How a Zeeman field on C5 polarizes the rest of nitrosobenzene

Nitrosobenzene, C₆H₅NO, has the SMILES O=Nc1ccccc1, whose order numbers its heavy atoms. It is held planar, with these (y, z) in Å: O1 (0.37, 3.23), N2 (−0.58, 2.47), C3 (−0.24, 1.07), C4 (1.08, 0.59), C5 (1.29, −0.79), C6 (0.21, −1.67), C7 (−1.10, −1.19), C8 (−1.33, 0.19). Hydrogens lie on the outer bisectors, with C–H = 1.09 Å. Ĥ is the Coulomb Hamiltonian of 8 π electrons (48 more are frozen) in 8 orbitals: π₁² π₂² π₃² π₄² of Hartree–Fock (RHF) in cc-pVDZ, and the 4 virtual π combinations closest to the STO-3G space. Its rounded integrals define a finite-basis problem, not the continuum one. Energies are in Eh, with totals counted from E(RHF) = −359.373 Eh. The Fock levels are π₁ −0.597 (41% on O1), π₂ −0.511, π₃ −0.358 (28% on C5), π₄ −0.355 (33% on C7), π₅ 0.121 (33% on N2), π₆ 0.219 (26% each on C5 and C8), π₇ 0.264 (25% on C6) and π₈ 0.451. Percentages are uncertified weights of orbitals on atoms and, below, of vectors in excitations i → a of the RHF determinant (only the largest are listed).

ψ is the lowest of 1764 ¹A′ states (in Cs), with energy E₀. Let O_b be the π spin S_z on atom b, in Löwdin-orthogonalized projections of the valence STO-3G functions. Adding −εO_a to Ĥ, where a is C5, changes ⟨O_b⟩ by εR_b to first order. Bound R_b, first when b is N2. Bounds are rounded outwards. Widths are taken from the printed bounds; other table entries, intermediate steps and diagnostics use unrounded values.

As an exception, the self-response's ratio to the uncoupled one comes from the printed numbers. Its range is rounded outwards.

R_b = 2⟨f|K⁻¹|g⟩, where K = Ĥ − E₀, and f and g are O_aψ and O_bψ, both triplets. An untimed diagonalization, then verified, supplies ψ and the gap in K ⪰ Δ for each symmetry in which f has a part:
symmetry | states | lowest state | Δ | f consists of | ‖f‖ | ‖g‖ | ⟨f, g⟩
³A′ | 2352 | 27% π₃ → π₅ | 0.168 | 26% π₃ → π₆ and 14% π₃ → π₈ | 0.3976 | 0.4136 | −0.0021

For any x and y, with residuals r = f − Kx and s = g − Ky, J = ⟨f, y⟩ + ⟨x, s⟩ is off by ⟨r|K⁻¹|s⟩. As ‖2K⁻¹ − 1/Δ‖ ≤ 1/Δ, R_b lies in 2J + (⟨r, s⟩ ± ‖r‖‖s‖)/Δ (Barnsley–Robinson). With x = y = 0 this is (−0.002105 ± 0.3976×0.4136)/0.168 ≈ [−1.00, 0.97]. Taking x = f/ω, with f's mean excitation energy ω = 0.293, and y likewise, gives −0.0297 + (−0.0009185 ± 0.1640×0.1906)/0.168 ≈ [−0.23, 0.16]. Later rows make J stationary in larger spaces: the span of O_cψ over all atoms c, or excitations of the determinant. Widths are relative to the uncertified R_b = −0.0529.
x and y | dimension | ms | 2J | centre shift | ± | R_b | relative width | R_a
x = y = 0 | 0 | 26 | 0 | −0.013 | 0.979 | [−1.00, 0.97] | 3720% | [0.00, 1.89]
x ∝ f, y ∝ g | 1 | 33 | −0.03 | −0.005 | 0.186 | [−0.23, 0.16] | 737% | [1.07, 1.40]
span of all O_cψ | 7 | 34 | −0.048 | −0.008 | 0.069 | [−0.13, 0.02] | 284% | [1.11, 1.44]
singles | 16 | 1200 | −0.024 | −0.054 | 1.057 | [−1.14, 0.98] | 4010% | [0.73, 2.76]
up to doubles | 172 | 1200 | −0.019 | −0.051 | 1.036 | [−1.11, 0.97] | 3930% | [0.80, 2.80]
up to triples | 748 | 160 | −0.051 | −0.012 | 0.192 | [−0.26, 0.13] | 737% | [1.16, 1.61]
up to quadruples | 1604 | 1300 | −0.05 | −0.016 | 0.132 | [−0.20, 0.07] | 510% | [1.18, 1.48]
up to quintuples | 2180 | 2300 | −0.05287 | −0.00017 | 0.00404 | [−0.0571, −0.0490] | 15% | [1.213, 1.226]

The 7 vectors made from the correlated ψ give an interval 14 times narrower than the 172 excitations of the determinant.

For all atoms, beside the uncertified sum over uncoupled RHF orbitals:
b | bonds from C5 | ⟨f, g⟩ | uncoupled | x ∝ f, y ∝ g | span of all O_cψ | up to quintuples | first of all the trial spaces to fix the sign
C5 | 0 | 0.1581 | 0.364 | [1.07, 1.40] | [1.11, 1.44] | [1.213, 1.226] | x ∝ f, y ∝ g
C4 | 1 | −0.0848 | −0.160 | [−0.91, −0.55] | [−0.95, −0.59] | [−0.731, −0.717] | x ∝ f, y ∝ g
C6 | 1 | −0.0775 | −0.140 | [−0.83, −0.48] | [−0.87, −0.52] | [−0.658, −0.644] | x ∝ f, y ∝ g
C3 | 2 | 0.0147 | 0.004 | [0.06, 0.44] | [0.15, 0.48] | [0.271, 0.284] | x ∝ f, y ∝ g
C7 | 2 | 0.0159 | 0.005 | [0.12, 0.45] | [0.17, 0.50] | [0.293, 0.307] | x ∝ f, y ∝ g
N2 | 3 | −0.0021 | −0.001 | [−0.23, 0.16] | [−0.13, 0.02] | [−0.0571, −0.0490] | up to quintuples
C8 | 3 | −0.0277 | −0.072 | [−0.61, −0.26] | [−0.67, −0.33] | [−0.468, −0.453] | x ∝ f, y ∝ g
O1 | 4 | 0.0035 | −0.0001 | [−0.04, 0.18] | [0.03, 0.17] | [0.0870, 0.0961] | span of all O_cψ

The signs provably alternate with the number of bonds. By the best bounds on R_a, the self-response is 3.33 to 3.37 times the uncoupled one.